Lattice gas on a chain with the infinite-range repulsion 256(3/4)ʳ, altered at short range

Each site of an infinite chain holds at most one classical particle, and every pair at distance r costs V(r) = 256(3/4)ʳ, except that V(2) = 108 and V(3) = 144. Bound the least energy per site, E₀, over all configurations of density θ = 3/11, 3/7, 1/2 or 4/7.

Bounds, including those on the terms of a sum, are rounded outwards (lower ones down, upper ones up). Gaps come from the printed bounds.

Number the particles along the chain. The distance from one to its k-th successor is an integer with mean k/θ. If a potential U is convex, Jensen's inequality says that it costs least when that distance takes only the two nearest integers. Summing over k gives Hubbard's lower bound.

Here V = 192, 108, 144, 81, 243/4, 729/16, … is not convex, as its second difference is −99 at r = 3. The greatest convex U below V differs from it in U(3) = 369/4 and U(4) = 153/2.

Another bound treats distances below R exactly, by a linear program over the frequencies of R-site windows. The positive tail can be dropped, or kept as a convex potential by extending it linearly inwards. For R = 4 the extension is 567/4, 243/2 and 405/4 at r = 1, 2 and 3, which leaves 201/4, −27/2 and 171/4 for the windows. Hubbard's bound on the convex part is then added to theirs.

At θ = 3/11, k = 1 to 3 cost at least (U(3) + 2U(4))/3 = 81.75, (2U(7) + U(8))/3 ≥ 31.324 and U(11) ≥ 10.812 per particle. Each further 3 in k adds 11 to the distances, and all those terms add at least 5.826. The sum, times θ, gives E₀ ≥ 35.376. The most even pattern, 10010001000 repeated, has E ≤ 40.900. Domains that repeat 101000010100000 on 15/22 and 1010000 on 7/22 of the chain do better, with E ≤ 35.834. So Hubbard's bound leaves a gap of 1.3% of that energy. The table gives the lower bounds from windows, with their gaps.

R | tail dropped | tail kept
4 | 4.909 (86%) | 33.330 (7.0%)
6 | 18.409 (49%) | 35.376 (1.3%)
8 | 26.041 (27%) | 35.401 (1.2%)
10 | 31.118 (13%) | 35.511 (0.90%)

So 35.511 ≤ E₀ ≤ 35.834.

At θ = 3/7, k = 1 to 3 cost at least (2U(2) + U(3))/3 = 102.75, (U(4) + 2U(5))/3 = 66 and U(7) ≥ 34.17 per particle. Each further 3 in k adds 7 to the distances, and all those terms add at least 35.99. The sum, times θ, gives E₀ ≥ 102.39. The most even pattern, 1010100 repeated, has E ≤ 110.43. Repeating 10101010101000 does better, with E ≤ 105.03. So Hubbard's bound leaves a gap of 2.5%.

R | tail dropped | tail kept
4 | 38.57 (63%) | 102.39 (2.5%)
6 | 67.50 (36%) | 104.08 (0.90%)
8 | 83.77 (20%) | 104.69 (0.32%)
10 | 92.92 (12%) | 104.92 (0.10%)

So 104.92 ≤ E₀ ≤ 105.03.

At θ = 1/2, k = 1 costs at least U(2) = 108 per particle. Each further step in k adds 2 to the distances, and all those terms add at least 180.64. The sum, times θ, gives E₀ ≥ 144.32. The most even pattern, 10 repeated, has E ≤ 146.58. No period of up to 18 sites does better. So Hubbard's bound leaves a gap of 1.5%.

R | tail dropped | tail kept
4 | 54.00 (63%) | 146.57 (0.0068%)
6 | 94.50 (36%) | 146.57 (0.0068%)
8 | 117.28 (20%) | 146.57 (0.0068%)
10 | 130.09 (11%) | 146.57 (0.0068%)

So 146.57 ≤ E₀ ≤ 146.58, which meet to within rounding.

At θ = 4/7, k = 1 to 4 cost at least (U(1) + 3U(2))/4 = 129, (U(3) + U(4))/2 = 84.375, (3U(5) + U(6))/4 ≥ 56.953 and U(7) ≥ 34.171 per particle. Each further 4 in k adds 7 to the distances, and all those terms add at least 52.626. The sum, times θ, gives E₀ ≥ 204.07. The most even pattern, 1101010 repeated, has E ≤ 220.15. Repeating 11101010101010 does better, with E ≤ 214.74. So Hubbard's bound leaves a gap of 5.0%.

R | tail dropped | tail kept
4 | 102.00 (53%) | 212.10 (1.2%)
6 | 151.17 (30%) | 213.79 (0.44%)
8 | 178.84 (17%) | 214.40 (0.16%)
10 | 194.40 (9.5%) | 214.63 (0.051%)

So 214.63 ≤ E₀ ≤ 214.74.

The linear programs took 0.7 s.